Landau levels with both Rashba and Dresselhaus coupling

An electron in the continuum plane has H = ½π² + 0.6(σ_xπ_y − σ_yπ_x) + 0.3(σ_xπ_x − σ_yπ_y) − ½σ_z, with π = p + (−y, x) for a field B = 2, Pauli matrices σ and ħ = m = e = 1. With n the Landau index, the parity (−1)ⁿσ_z is conserved. Enclose E, the third Landau level of parity −1.

Bounds, including intermediate ones, are rounded outwards (lower ones down, upper ones up). Relative gaps and percentages come from the printed numbers.

The state (n, σ_z) has energy 2(n + ½) − ½σ_z. The Rashba term joins (n, ↑) to (n + 1, ↓), with the squared element 2·2·0.6²(n + 1) = 1.44(n + 1). The Dresselhaus term joins (n, ↓) to (n + 1, ↑), with 0.36(n + 1). The sector is a chain with energies aᵢ and bonds bᵢ from i to i + 1:
i | n, spin | aᵢ | bᵢ²
0 | 0, ↓ | 1.5 | 0.36
1 | 1, ↑ | 2.5 | 2.88
2 | 2, ↓ | 5.5 | 1.08
3 | 3, ↑ | 6.5 | 5.76
4 | 4, ↓ | 9.5 | 1.8
5 | 5, ↑ | 10.5 | 8.64
6 | 6, ↓ | 13.5 | 2.52
7 | 7, ↑ | 14.5 | 11.52
8 | 8, ↓ | 17.5 | 3.24
9 | 9, ↑ | 18.5 | 14.4

Cutting the chain gives upper bounds. For lower bounds, Cauchy–Schwarz trades each bond b of the tail for shifts −w and −b²/w of its two sites. If the tail then stays above ε, there are at most as many levels below ε as negative pivots dᵢ = aᵢ − ε − bᵢ²/dᵢ₊₁.

Keep 4 sites, with w alternating between 1.4 and 0.41 from b₃ on. Site 4 becomes 9.5 − 0.41 − 5.76/1.4 ≥ 4.97, and site 5 becomes 10.5 − 1.4 − 1.8/0.41 ≥ 4.70. Every two sites these rise by 1.9 and 2.2. At ε = 4.63:
  d₃ = 1.87 − 1.4 ≈ 0.470
  d₂ = 0.87 − 1.08/0.470 ≈ −1.4278723
  d₁ = −2.13 + 2.88/1.4278723 ≈ −0.113013
  d₀ = −3.13 + 0.36/0.113013 ≈ 0.055
With two negative pivots, E ≥ 4.63. The plain cut at ε = 5.47 has
  d₃ = 1.03
  d₂ = 0.03 − 1.08/1.03 ≈ −1.0185
  d₁ = −2.97 + 2.88/1.0185 ≈ −0.142
  d₀ = −3.97 + 0.36/0.142 ≈ −1.4
With three negative pivots, E ≤ 5.47.

Keep 8 sites, with w alternating between 0.92 and 0.26 from b₇ on. Site 8 becomes 17.5 − 0.26 − 11.52/0.92 ≥ 4.718260, and site 9 becomes 18.5 − 0.92 − 3.24/0.26 ≥ 5.118461. Every two sites these rise by 0.87 and 1.2. At ε = 4.701453:
  d₇ = 9.798547 − 0.92 ≈ 8.878547
  d₆ = 8.798547 − 2.52/8.878547 ≈ 8.51471677
  d₅ = 5.798547 − 8.64/8.51471677 ≈ 4.78383327
  d₄ = 4.798547 − 1.8/4.78383327 ≈ 4.422279706
  d₃ = 1.798547 − 5.76/4.422279706 ≈ 0.4960513681
  d₂ = 0.798547 − 1.08/0.4960513681 ≈ −1.378646874
  d₁ = −2.201453 + 2.88/1.378646874 ≈ −0.112448155
  d₀ = −3.201453 + 0.36/0.112448155 ≈ 0.000022
With two negative pivots, E ≥ 4.701453. The plain cut at ε = 4.701497 has
  d₇ = 9.798503
  d₆ = 8.798503 − 2.52/9.798503 ≈ 8.54132086
  d₅ = 5.798503 − 8.64/8.54132086 ≈ 4.78694985
  d₄ = 4.798503 − 1.8/4.78694985 ≈ 4.42248068
  d₃ = 1.798503 − 5.76/4.42248068 ≈ 0.49606656
  d₂ = 0.798503 − 1.08/0.49606656 ≈ −1.3786242
  d₁ = −2.201497 + 2.88/1.3786242 ≈ −0.1124578
  d₀ = −3.201497 + 0.36/0.1124578 ≈ −0.00030
With three negative pivots, E ≤ 4.701497.

In exact arithmetic, with gaps relative to the cyclotron energy 2:
sites | first w | lower | upper | relative gap | seconds
3 | 1.6 | 4.2 | 6.3 | 1.1 | 0.03
4 | 1.4 | 4.63 | 5.47 | 0.42 | 0.04
5 | 0.39 | 4.699 | 4.764 | 0.033 | 0.03
6 | 1.1 | 4.700 | 4.713 | 0.0065 | 0.04
8 | 0.92 | 4.701453 | 4.701497 | 2.2e-5 | 0.04
10 | 0.87 | 4.701453168 | 4.701453229 | 3.1e-8 | 0.04

The eigenstate's weights on sites 0 to 7 are about 0.00310, 0.08824, 0.13371, 0.58684, 0.17284, 0.01359, 0.00162 and 5.2e-5 (uncertified). They give ⟨σ_z⟩ ≈ 0.377. Second-order perturbation theory from site 2 gives 5.5 + 2.88/3 − 1.08/1 ≈ 5.380, which is above the best upper bound by 34% of 2.

The first three levels of each parity:
parity | level | lower | upper
+1 | 1 | 0.05763 | 0.05764
+1 | 2 | 2.89702 | 2.89703
+1 | 3 | 4.36055 | 4.36056
−1 | 1 | 1.03897 | 1.03898
−1 | 2 | 2.13104 | 2.13105
−1 | 3 | 4.70145 | 4.70146
The ground level has parity +1, and the first gap lies between 0.98133 and 0.98135, against 1 without spin–orbit coupling.